One proton and six neutrons in the 0h11/2 shell with a delta force: bounds on the lowest I = 43/2, T = 5/2 level

One proton and six neutrons occupy one j = 11/2 orbit, a finite basis of 24 states. In MeV,
H = −2 n₀ − 1.02 n₁ − 0.49 n₂ − 0.42 n₃ − 0.26 n₄ − 0.32 n₅ − 0.16 n₆ − 0.3 n₇ − 0.11 n₈ − 0.35 n₉ − 0.06 n₁₀ − 0.66 n₁₁,
where n_J counts the pairs of angular momentum J = 0, …, 11 (isospin 1 for even J, 0 for odd). The pair energies are those of an attractive contact force, scaled and rounded. Bound E, the lowest of the two levels with total spin I = 43/2 and isospin T = 5/2.

Bounds are rounded outwards (lower ones down, upper ones up), and the certificate's collected terms down. Gaps and percentages come from the printed numbers.

⟨H⟩ depends only on the mean n_J ≥ 0, so minimizing it under any conditions that every state obeys bounds E from below. There are 7·6/2 = 21 pairs, so E ≥ 21·(−2) = −42. Written as a sum over pairs, T² fixes Y = n₀ + n₂ + n₄ + n₆ + n₈ + n₁₀ at T(T + 1)/2 + 3·7·5/8 = 35/2. Likewise I² fixes X = 2 n₁ + 6 n₂ + 12 n₃ + 20 n₄ + 30 n₅ + 42 n₆ + 56 n₇ + 72 n₈ + 90 n₉ + 110 n₁₀ + 132 n₁₁ at I(I + 1) + 7·5·j(j + 1) = 1935/4 + 5005/4 = 1735. These sum rules give −14.86, at n₀ = 326/55, n₁₀ ≈ 11.57 and n₁₁ = 7/2.

The square of the rank-k multipole operator (k = 2, …, 11) can't be negative. Recoupled into pairs, it is G_k = 7 + 2 Σ R_k(J) n_J ≥ 0, with R_k(J) = −12(−1)^J{11/2 11/2 J; 11/2 11/2 k} (a 6j symbol). The isovector one (k ≥ 1) is G′_k = 21 + 2 (Σ_(J even) − 3 Σ_(J odd)) R_k(J) n_J ≥ 0. The SO(5) quasi-spin Casimir gives n₀ = [(7 − v)(23 − v)/4 + t(t + 1) − 35/4]/12 at seniority v and reduced isospin t. State counting allows (v, t) = (5, 3/2) and (7, 5/2), with n₀ = 1/3 and 0, so n₀ ≤ 1/3.

Of these 22 inequalities the minimum violates eight. Each step imposes the violated one that raises the bound most. Only the closest runners-up are named, and bounds come from the unrounded minima.
1. Imposing n₀ ≤ 1/3 gives E ≥ −6.56, at n₀ = 1/3, n₂ = 71/12, n₁₀ = 45/4 and n₁₁ = 7/2. In its place, G₃ (which was −12) would give −9.42, G₅ (which was −12) would give −9.76 and G₇ (which was −6.2) would give −11.74.
2. G₃ = 7 − (6006 n₀ + 4998 n₁ + 3198 n₂ + 1006 n₃ − 1058 n₄ − 2450 n₅ − 2730 n₆ − 1722 n₇ + 294 n₈ + 2358 n₉ + 2574 n₁₀ − 2178 n₁₁)/3003 is −7.07 there. Imposing G₃ ≥ 0 gives E ≥ −5.88, at n₀ = 1/3, n₂ ≈ 3.49, n₆ ≈ 3.72, n₁₀ ≈ 9.96 and n₁₁ = 7/2. In its place, G₅ (which was −0.54) would give −6.48, G′₃ (which was −3.2) would give −6.48 and G₁₁ (which was −0.82) would give −6.51.
3. G₅ = 7 − (14586 n₀ + 8466 n₁ − 102 n₂ − 5950 n₃ − 5695 n₄ − 307 n₅ + 4953 n₆ + 4269 n₇ − 2445 n₈ − 5625 n₉ + 4851 n₁₀ − 1089 n₁₁)/7293 is −2.25 there. Imposing G₅ ≥ 0 gives E ≥ −5.82, at n₀ = 1/3, n₂ ≈ 3.30, n₆ ≈ 2.68, n₈ ≈ 2.36, n₁₀ ≈ 8.83 and n₁₁ = 7/2.
Now all 22 hold. For a certificate, subtract the conditions with rounded multipliers, collect terms, and give all 21 pairs the lowest coefficient:
H ≥ H − 1.3315 (1/3 − n₀) − 0.1022 G₃ − 0.028924 G₅ − 0.87591 (Y − 35/2) − 0.0041193 (X − 1735)
≥ 21.1137 − 1.2822 n₀ − 0.8246 n₁ − 1.2822 n₂ − 0.4588 n₃ − 1.2769 n₄ − 0.5282 n₅ − 1.2822 n₆ − 0.5724 n₇ − 1.2822 n₈ − 0.6628 n₉ − 1.2822 n₁₀ − 1.2822 n₁₁
≥ 21.1137 − 21·1.2822 ≥ −5.82.
Leaving out one group at a time, the linear program falls to −7.72 without seniority and to −6.48 without the odd-rank G_k, and can spare the G′_k or the even-rank G_k.

Trial states in this sector bound E from above. One of greatest G₂, with n_J ≈ 0.30, 0, 0.62, 0, 1.31, 0.23, 2.58, 0.28, 4.47, 1.09, 8.22, 1.90, gives E ≤ −4.44. The best I = 43/2, T = 5/2 vector in 4 determinants (7 ms), with n_J ≈ 0.33, 0, 0.65, 0, 1.27, 0.10, 2.52, 0.42, 4.59, 1.10, 8.14, 1.88, gives E ≤ −4.49. The best vector's excess of 1.33 MeV over −5.82 comes from the certificate's terms (multiplier times value in the unrounded state), led by 0.6194·1.10 for n₉ (51%), 0.7098·0.417 for n₇ (22%), 0.1022·1.77 for G₃ (14%), 0.028924·2.63 for G₅ (6%) and 0.754·0.0999 for n₅ (6%).

For O of the form a†a†a† (T1) or a†a†a (T2), the three-body terms of O†O + OO† ≥ 0 cancel, which leaves 61 matrix conditions on the n_J, of size ≤ 12. Step 3 violates eleven, above all T2 at rank 5/2 and isospin 1/2. That one implies −33 n₀ − 12 n₁ − 24 n₂ + 36 n₃ + 80 n₄ + 9 n₅ − 3 n₆ + 17 n₇ + 20 n₈ + 34 n₉ − 20 n₁₀ + 18 n₁₁ ≥ 0, where step 3 has −165, and this cut alone gives −5.76. With all 61, a minimum (uncertified) has n_J ≈ 0.33, 0.00, 1.79, 0.00, 1.12, 0.00, 2.15, 0.00, 4.25, 0.49, 7.85, 3.01.
conditions | E ≥ | gap | time
sum rules | −14.86 | 535% | <1 ms
linear program | −5.82 | 69% | 2 ms
+ T1 | −5.82 | 69% | 30 ms
+ T2 | −5.28 | 41% | 0.1 s
Gaps to the upper bound are shares of the 1.94 MeV spread of the pair energies. So −5.28 ≤ E ≤ −4.49 MeV, with the lower bound from the T2 row, whose own certificate isn't printed.

Adding ⟨H⟩ ≤ −4.49 and extremizing each n_J encloses its mean in the true lowest state.
J | linear program | + T1, T2
0 | 0.00 to 0.34 | 0.00 to 0.34
1 | 0.00 to 1.54 | 0.00 to 0.68
2 | 0.00 to 3.83 | 0.00 to 2.12
3 | 0.00 to 1.61 | 0.00 to 0.88
4 | 0.00 to 5.15 | 0.12 to 3.13
5 | 0.00 to 1.76 | 0.00 to 0.98
6 | 0.00 to 6.96 | 1.37 to 4.40
7 | 0.00 to 1.87 | 0.00 to 1.13
8 | 0.52 to 10.71 | 3.19 to 7.17
9 | 0.00 to 2.14 | 0.01 to 1.76
10 | 4.05 to 10.41 | 6.33 to 8.97
11 | 1.12 to 3.50 | 1.51 to 3.12
An average state of this isospin has n₁₁ = 161/156, so the lowest one has at least 1.4 times as many J = 11 pairs.